Zero-point energy of FCdBr with the exact kinetic energy

In FCdBr, let ρ₁ and ρ₂ be the vectors from the central Cd to F and Br, in units of 1.941 and 2.403 Å, and θ the angle between them. Put uᵢ = 1/|ρᵢ|, zᵢ = 1 − uᵢ and d = cos θ + 1. With the commonest isotopes and the centre of mass removed, in cm⁻¹,

H = −0.2355∇₁² − 0.03699∇₂² − (0.1982∇₁ + 0.1601∇₂)² + V₁ + V₂ + (0.2355u₁² + 0.03699u₂²)(46500d − 1100d²) + W,
V₁ = 303000z₁² − 406000z₁³ + 20000000z₁⁶,
V₂ = 279000z₂² − 482000z₂³ + 40000000z₂⁶,
W = −11000z₁z₂.

The potential was fitted to B3LYP/def2-TZVPP gradients near equilibrium, except for the sixth powers, which were added to keep each Vᵢ above most of its quadratic term. The rounded numbers define H. Bound the lowest of its levels E₀ ≤ E₁ ≤ … with zero angular momentum. All claims are about this model, not about experiment.

Bounds, including any figure marked "at least", are rounded outwards (lower ones down, upper ones up), and the coefficients of inequalities in the safe direction. Gaps and percentages come from the printed bounds.

Three steps lead to a solvable operator below H. The term with the sum of gradients is the central Cd atom's kinetic energy, which is nonnegative and is dropped. By Sturm's theorem V₁ ≥ 250000z₁² and V₂ ≥ 226000z₂². And completing squares, −11000z₁z₂ ≥ −3550z₁² − 8530z₂².

At zero angular momentum ψ depends only on the lengths ρᵢ and on c = cos θ, and on ρ₁ρ₂ψ each −∇ᵢ² acts as −∂²/∂ρᵢ² + uᵢ²L², with L² = −∂_c(1 − c²)∂_c. What is left therefore separates, since both bonds see the same angular operator L² + 46500d − 1100d². Its lowest levels λ are at least 304.43, 913.2 and 1520.83, as found in Legendre polynomials with the potential among high degrees replaced by its minimum.

Each bond is then a Kratzer problem k(−∂²/∂ρ² + λu²) + Dz², with levels D(1 − g/n²) for g = D/k and n = v + ½ + √(g + λ + ¼), v = 0, 1, …. For Cd–F, k = 0.2355 and D = 250000 − 3550 = 246450, so g ≈ 1046500 and the lowest has n − √g ≈ 0.648906 and an energy of at least 312.36. For Cd–Br, k = 0.03699 and D = 226000 − 8530 = 217470, so g ≈ 5879160 and the lowest has n − √g ≈ 0.562828 and an energy of at least 100.92. Adding the two bonds' energies at the same λ, for quanta (v₁, v₂, angular), gives E₀ ≥ 413.28 from (0, 0, 0), E₁ ≥ 578.77 from (0, 0, 1), E₂ ≥ 592.42 from (0, 1, 0) and E₃ ≥ 743.77 from (0, 0, 2) (300 ms).

That bound on E₀ is 104.5 under the best upper bound below, or 20% of E₀. In the best trial state below (uncertified), the central atom's kinetic energy accounts for 59.5 of it, the lowered stretching curves for 36.5 and the cross terms for 4.1; the other 4.4 is gained by relaxing the state.

Now take ρ₁^1051.3 exp(−1050ρ₁) ρ₂^2112.4 exp(−2111ρ₂) (1 − cos θ)^252 times a polynomial in ρ₁, ρ₂ and cos θ. All integrals are rational multiples of its norm (3.3 s). The Ritz energy ε is an upper bound, and with E₁ ≥ 578.77 and the variance σ², Temple's lower bound is ε − σ²/(578.77 − ε), provided that the denominator is positive.

degree | functions | ε | σ² | Temple's bound | gap/E₀
0 | 1 | 520.2 | 2009 | 485.8 | 6.6%
2 | 10 | 518.0 | 143.4 | 515.5 | 0.48%
4 | 35 | 517.830 | 3.485 | 517.772 | 0.011%
6 | 84 | 517.82820 | 0.04685 | 517.82742 | 0.00015%
8 | 165 | 517.828179 | 0.0004126 | 517.828172 | 1.4×10⁻⁶%
10 | 286 | 517.828179 | 2.850×10⁻⁶ | 517.828178 | 1.9×10⁻⁷%

So 517.828178 ≤ E₀ ≤ 517.828179 for FCdBr. The harmonic frequencies of this H are 582.98, 253.87, 100.79 and 100.79, and half their sum, 519.215, is too high by at least 1.3. The best state has ⟨z₁⟩ = 0.00220, ⟨z₂⟩ = 0.00118 and ⟨d⟩ = 0.0040, uncertified.

Gaps and ratios use the printed bounds unless stated. Intermediate decimals and uncertified values are each rounded from full precision, but the half sum and the gain from relaxing use the printed ones. The final lower bound is the row of degree 10.